Bose–Hubbard model on the checkerboard lattice at fixed chemical potential: moment bootstrap

Each site of the infinite checkerboard lattice (a square lattice with both diagonals in every second square) holds any number of bosons, n = b†b. A site has 4 square bonds and 2 diagonal bonds.
H = −Σ_square (b_i†b_j + h.c.) − ¼ Σ_diagonal (b_i†b_j + h.c.) + 6 Σ n_i(n_i − 1) − Σ n_i.
Bound e, the lowest energy per site over all particle numbers.

Bounds and proved ranges are rounded outwards (lower ends down, upper ends up). Gaps come from the rounded bounds.

For a first lower bound, dropping (b_i − b_j)†(b_i − b_j) ≥ 0 from every bond leaves 6n(n − 1) − (11/2)n on each site. For n = 0, 1, 2, … this convex function starts 0, −11/2, 1, 39/2, so e ≥ −11/2.

Trial states give the upper bounds −2.402 from a mean-field product with ⟨n⟩ = 0.78 and |⟨b⟩| = 0.76; −2.452 from a product of clusters of 4 sites.

The bootstrap works with the moments of a large periodic lattice's ground state, which stays a ground state when averaged over the space group, complex conjugation and the global phase. Let 1 be a neighbour of site 0 across a square bond and 2 be a neighbour across a diagonal bond, and average over the choices. Then
e = −⟨n⟩ + 6⟨b†²b²⟩ − 4⟨b₀†b₁⟩ − ½⟨b₀†b₂⟩.
Minimizing this under constraints that the ground state obeys gives a lower bound. For any operators O, the matrix ⟨O†O′⟩ is positive (positivity), and ⟨[H, O]⟩ = 0 (stationarity). As no O can lower the energy, the matrix G(O, O′) = ½⟨O†[H, O′] + O′†[H, O]⟩ is positive too (stability). For example,
G(b, b) = ⟨n⟩ − 12⟨b†²b²⟩ + 4⟨b₀†b₁⟩ + ½⟨b₀†b₂⟩
G(b†, b†) = −1 + 23⟨n⟩ + 12⟨b†²b²⟩ − 4⟨b₀†b₁⟩ − ½⟨b₀†b₂⟩
G(n, n) = 4⟨b₀†b₁⟩ + ½⟨b₀†b₂⟩
G(b², b²) = −10⟨b†²b²⟩ − 24⟨b†³b³⟩ + 8⟨b₀†²b₀b₁⟩ + ⟨b₀†²b₀b₂⟩
G(b†b², b†b²) = −11⟨b†²b²⟩ − 35⟨b†³b³⟩ − 12⟨b†⁴b⁴⟩ + 8⟨b₀†²b₀b₁⟩ + ⟨b₀†²b₀b₂⟩ + 4⟨b₀†³b₀²b₁⟩ + ½⟨b₀†³b₀²b₂⟩
G(b†², b†²) = 20 + 184⟨n⟩ + 154⟨b†²b²⟩ + 24⟨b†³b³⟩ − 16⟨b₀†b₁⟩ − 2⟨b₀†b₂⟩ − 8⟨b₀†²b₀b₁⟩ − ⟨b₀†²b₀b₂⟩
G(b, b†b²) = −11⟨b†²b²⟩ − 12⟨b†³b³⟩ + 4⟨b₀†²b₀b₁⟩ + ½⟨b₀†²b₀b₂⟩

The first rung is positivity for the operators 1, b₀², b₀³, and b, b† and n on site 0 and its 6 neighbours. Later rungs add stationarity and stability, which grow with the moments in use, and these groups of operators with their adjoints (not counting any that the first rung has):
hops (12 operators): b_i†b_j, n_j on bonds at site 0
far (32 operators): b within two steps
cubics (62 operators): b_i, n_i b_i, n_i b_j, b_i†b_j² on the hops' bonds
pairs (25 operators): b_i², b_i b_j there
quartics (37 operators): b_i†²b_i², b_i†²b_i b_j, n_i n_j there
integers: ⟨O†(n₀ − m)(n₀ − m − 1)O′⟩ is positive, for m = 0…3 and O of degree 2 or less
Each dual certificate is checked in interval arithmetic. Its residual is controlled by a priori bounds ⟨b†ᵏbᵏ⟩ ≤ 1.5, 0.67, 0.45, 0.34, … for k = 1, 2, …, which follow from G(bᵏ, bᵏ) ≥ 0.

Each row keeps the earlier constraints. Where there was a choice, the first column shows the gap that each candidate would leave, and the best was taken. Gaps to −2.452 are relative to the size of the best trial state's hopping energy, which is 2.60.
gap if added | added | moments | largest matrix | e ≥ | gap | seconds (other candidates excluded)
– | first rung | 15 | 8 | −5.501 | 117% | 0.03
– | stationarity and stability | 28 | 8 | −5.501 | 117% | 0.03
hops 27%, far 117%, cubics 16%, pairs 117%, quartics 110%, integers 117%* | cubics | 142 | 38 | −2.880 | 16% | 0.1
hops 14%, far 15%, pairs 15%, quartics 15%, integers 13% | integers | 252 | 38 | −2.799 | 13% | 0.3
hops 12%, far 11%, pairs 13%, quartics 13% | far | 364 | 54 | −2.742 | 11% | 0.6
hops 10%, pairs 11%, quartics 10% | quartics | 447 | 54 | −2.716 | 10% | 0.7
hops 8.1%, pairs 9.8% | hops | 1562 | 57 | −2.663 | 8.1% | 9
– | pairs | 1562 | 57 | −2.661 | 8.0% | 10
The last rung has 159 stationarity equations. Its gap is 19% without stability, 11% without cubics, 10% without far, 10%* without quartics, 9.8% without hops, 8.6% without integers, 8.2% without stationarity and 8.1% without pairs. An asterisk means that the solver stalled short of the optimum, and the entry is the best that was certified with those constraints or some of them.

Some optimal moments of the first and last rungs follow. They are uncertified, and quantities at an optimum use their unrounded values. Extremizing a moment on the last rung, with the energy held below the best trial state's, proves a range for it. A dash marks a first-rung moment that isn't in e, or a range that wasn't calculated.
moment | first rung | last rung | proved range
⟨n⟩ | 1.00 | 0.82 | 0.70 to 0.94
⟨b†²b²⟩ | 0.00 | 0.15 | 0.08 to 0.20
⟨b₀†b₁⟩ | 1.00 | 0.61 | 0.49 to 0.65
⟨b₀†b₂⟩ | 1.000 | 0.579 | –
⟨n₀n₁⟩ | – | 0.619 | –
⟨b†³b³⟩ | – | 0.011 | –
At the last optimum, G(b, b†b²)² ≤ G(b, b) G(b†b², b†b²) reads 0.582² ≤ 1.76 × 0.498. The density is strictly between 0 and 1, which excludes a Mott insulator of integer filling. In all, −2.661 ≤ e ≤ −2.452. Fitted to the last rung's moments, the operator A ≈ b₀ + 1.85n₀b₀ − 0.39 Σ_square b_j + 0.031 Σ_diagonal b_j + 0.018n₀ Σ_square b_j − 0.024n₀ Σ_diagonal b_j − 0.21 Σ_square n_j b_j + 0.087 Σ_diagonal n_j b_j has ⟨A†A⟩ = 0.0014 before rounding, against 0.82 for its first term alone, so its square is a nearly tight constraint.

With stationarity, stability, cubics, integers and far added, at other chemical potentials:
coefficient of Σ n | e ≥ | trial state's e | ⟨n⟩
2 | −0.72 | −0.57 | 0.33 to 0.59
−4 | −5.69 | −5.21 | 0.93 to 1.21
−7 | −9.39 | −8.69 | 1.12 to 1.49